Barta's bound for the Heisenberg model on a 10-site fragment of the square lattice

For 10 spins 1/2, H = Σ Sᵢ·Sⱼ over 12 bonds: 1–2, 1–3, 2–4, 3–4, 4–5, 4–6, 5–7, 6–7, 7–8, 7–9, 8–10, 9–10. Bound the lowest energy E with total Sᶻ = 1, and the step from E to the lowest energy with Sᶻ = 2.

Bounds are rounded outwards (lower ones down, upper ones up) unless marked “about”. Errors and the step's range come from the printed bounds.

Rotating the sublattice {1,4,7,10} by π about z (Marshall) makes every exchange element −1/2, so E ≥ min Hψ/ψ for any ψ > 0 on the 210 configurations with 4 spins down. By Lieb–Mattis the ground state has spin (6 − 4)/2 = 1, so E is its energy. If a counts antiparallel bonds, ψ = 1 has Hψ/ψ = 3 − a. As a is at most 12 and averages 12×2×4×6/(10×9) = 32/5, −9 ≤ E ≤ −3.400.

Take ψ = tᵃ with t = 1.34. Exchanging an antiparallel bond's spins adds −½t^(the change in a) to the diagonal energy. The worst configuration at each a:
a | configurations | down spins of the worst | Hψ/ψ
12 | 1 | {1,4,7,10} | −3 − ½(4t⁻² + 8t⁻⁴) ≥ −5.355
10 | 6 | {1,4,7,8} | −2 − ½(t² + 1 + 4t⁻² + 4t⁻⁴) ≥ −5.132
8 | 62 | {1,4,5,10} | −1 − ½(t⁴ + 3 + 4t⁻²) ≥ −5.226
6 | 108 | {1,5,7,8} | −½(t⁴ + 3t² + 2) ≥ −5.306
4 | 31 | {1,2,8,10} | 1 − ½(2t⁴ + 2t²) ≥ −4.020
2 | 2 | {1,2,3,4} | 2 − ½(2t²) ≥ 0.204
So E ≥ −5.355. Raising t worsens the row a = 6, and lowering it a = 12. Numerically, those values of a hold 10% and 29% of the true state's weight.

For comparison, H is the sum of the stars of 2 and 4 bonds around {1,4,7,10}, with the minima −(2 + 2)/4 and −(4 + 2)/4, so E ≥ −2×1 − 2×1.5 = −5.

The eigenvector certifies −4.81918 ≤ E ≤ −4.81917. Barta's and Rayleigh's bounds, each optimized, with parameters counted after symmetry and errors relative to that upper end:
  tᵃ (1 parameter): −5.337 (11%) and −4.503 (6.6%)
  a factor per bond and site (6 parameters): −4.946 (2.6%) and −4.634 (3.8%)
  + pairs at distance 2 (11 parameters): −4.869 (1.0%) and −4.8180 (0.024%)
  + all pairs (13 parameters): −4.864 (0.93%) and −4.8180 (0.024%)
Rayleigh's best t is about 1.554, and at its unrounded value Barta's bound is about −7.5.

With 3 spins down, such functions give [−3.706, −3.586]. So by them alone the step lies between −3.706 + 4.818 = 1.112 and −3.586 + 4.864 = 1.278. That sector's eigenvector certifies [−3.60288, −3.60287], and the two eigenvectors narrow the difference to [1.21629, 1.21631].